Is there a complete gap above band 1 of a rectangular lattice with plane group p2mm?

An atom in the infinite continuum has H = −∇² + V with

V = 2 cos y − 3 cos x cos y.

The coordinates are the phases bᵢ·r of the cell's reciprocal basis, so ∇² = ∂x² + 1.5∂y², with energies in units of ħ²b₁²/2m. Reciprocal vectors G = (h, j) have integer entries, and |G|² = h² + 1.5j². Bound Δ = min E₂(k) − max E₁(k), over the whole Brillouin zone of the primitive cell.

Bounds are rounded outwards (lower ones down, upper ones up), and squared distances are rounded up. Percentages and bounds on Δ come from the printed numbers, unless marked “before rounding” or “by slope”.

Term by term, V ≥ v = −(2×1 + 3×1) = −5. Treated as separate oscillators (uncertified), the wells give Δ ≈ 2.5.

well at (in units of π) | per primitive cell | V | curvatures κ | quanta √(2κ) | lowest level
(1, 1) | 1 | −5.00 | 3.00, 7.50 | 2.45, 3.87 | −1.84
(0, 0) | 1 | −1.00 | 1.50, 3.00 | 1.73, 2.45 | 1.09

Symmetry and time reversal leave 1/4 of the zone, a quadrilateral with corners Γ = (0, 0), X = (1/2, 0), Y = (0, 1/2) and S = (1/2, 1/2), where |k|² ≤ 5/8. Plane waves up to a cutoff give upper bounds. On the rest H(k) ≥ d(G) = (|G| − |k|max)² − 5. If every d exceeds −0.2, subtracting Σ V|G⟩⟨G|V/(d + 0.2) over them (Schur) gives a lower matrix, whose levels below −0.2 are lower bounds at every k. Where a coarse search puts the edges, the two matrices give:

G² up to | waves | least d | E₁ at S | E₂ at X
4 | 11 | (√5.5 − 0.791)² − 5 ≈ −2.6 | ≤ −1.66, no lower bound | ≤ −0.08, no lower bound
9 | 23 | (√10 − 0.791)² − 5 ≈ 0.6 | [−2.71, −2.07] | [−0.96, −0.36]
17.5 | 51 | (√22 − 0.791)² − 5 ≈ 10.2 | [−2.1398, −2.1384] | [−0.41656, −0.41592]
38.5 | 103 | (√40 − 0.791)² − 5 ≈ 25.6 | [−2.13924, −2.13923] | [−0.41629, −0.41628]

With 103 waves, the symmetry points and corners show that Δ ≤ −0.41 + 2.14 = 1.73:

k | levels for V = 0 | E₁ | E₂
Γ | 0, 1 (×2) | [−2.15, −2.14] | [−0.28, −0.27]
X | 1/4 (×2) | [−2.15, −2.14] | [−0.42, −0.41]
Y | 3/8 (×2) | [−2.15, −2.14] | [−0.27, −0.26]
S | 5/8 (×4) | [−2.14, −2.13] | [−0.37, −0.36]

In between, use that H(k) − |k|² is affine in k. Cut the domain into six cells and freeze the lowest state of each centre. Its energy is at least E₁ and convex in k, so the corners prove E₁ ≤ −2.06:

corners | top Ritz value there
Γ, (0, 1/4), (1/4, 1/4) | −2.09, −2.12, −2.10
Γ, X, (1/4, 1/4) | −2.07, −2.06, −2.10
(0, 1/4), Y, (1/4, 1/4) | −2.12, −2.09, −2.10
(1/4, 1/4), Y, S | −2.10, −2.07, −2.06
(1/4, 1/4), X, (1/2, 1/4) | −2.10, −2.09, −2.12
(1/4, 1/4), (1/2, 1/4), S | −2.10, −2.12, −2.08

For E₂, cut the domain afresh, and in each cell add to the lower matrix a large multiple of the projector on the centre's lowest state. That has rank one, so the least eigenvalue μ is still at most E₂. For any point c, μ − |k − c|² is concave in k, so its least value at the corners bounds the whole cell. With rounded entries this gives E₂ ≥ −0.47:

corners | μ there | c | squared distance to c | least difference
Γ, Y, (1/4, 1/4) | −0.29, −0.27, −0.37 | (0.12, 0.24) | 0.11, 0.12, 0.02 | −0.40
Γ, (1/4, 0), (1/4, 1/4) | −0.31, −0.37, −0.35 | (0.24, 0.1) | 0.08, 0.02, 0.04 | −0.39
(1/4, 0), X, (1/4, 1/4) | −0.37, −0.45, −0.35 | (0.46, 0.04) | 0.05, 0.01, 0.12 | −0.47
(1/4, 1/4), Y, S | −0.34, −0.32, −0.43 | (0.36, 0.5) | 0.11, 0.13, 0.02 | −0.45
(1/4, 1/4), X, (1/2, 1/4) | −0.37, −0.43, −0.40 | (0.44, 0.09) | 0.08, 0.02, 0.05 | −0.45
(1/4, 1/4), (1/2, 1/4), S | −0.37, −0.40, −0.38 | (0.44, 0.35) | 0.06, 0.02, 0.04 | −0.43

Conversely, E₁ ≥ −2.139235 at S and E₂ ≤ −0.416282 at X, so Δ ≤ 1.722953. The slack is the distance to that, as a share of its size. Now bisect the worst cell repeatedly, each half keeping its parent's bound if that is better. Here the corner values and distances aren't rounded. For comparison, the last column uses only that √(E + 5) has slope at most 1 in k, with at least as many cells.

cells | max E₁ ≤ | min E₂ ≥ | Δ ≥ | slack | time | Δ ≥, by slope
2 + 2 | −1.94 | −0.56 | 1.38 | 20% | 17 ms | −1.63
6 + 6 | −2.06 | −0.45 | 1.61 | 6.6% | 70 ms | −0.29
24 + 24 | −2.120 | −0.417 | 1.703 | 1.2% | 0.3 s | 0.72
100 + 24 | −2.1367 | −0.4164 | 1.7203 | 0.15% | 0.7 s | 1.26
400 + 24 | −2.139218 | −0.416358 | 1.722860 | 0.0054% | 2.1 s | 1.51

So 1.722860 ≤ Δ ≤ 1.722953, and the gap is complete. Before rounding, the cutoff's uncertainty in the two levels behind the upper bound makes up 2.2% of this interval. Discarding the cells whose bounds rule them out puts the maximum within 0.17 of S and the minimum within 0.025 of X, up to symmetry, so the gap is indirect. The oscillator estimate is about 1.5 times the gap.

The same proof at other depths gives:

V scaled by | max E₁ | min E₂ | Δ
0.25 | [0.10, 0.11] | [0.22, 0.23] | [0.11, 0.13]
0.5 | [−0.56, −0.55] | [0.13, 0.14] | [0.68, 0.70]
0.75 | [−1.32, −1.31] | [−0.07, −0.06] | [1.24, 1.26]
1 | [−2.139235, −2.139218] | [−0.416358, −0.416282] | [1.722860, 1.722953]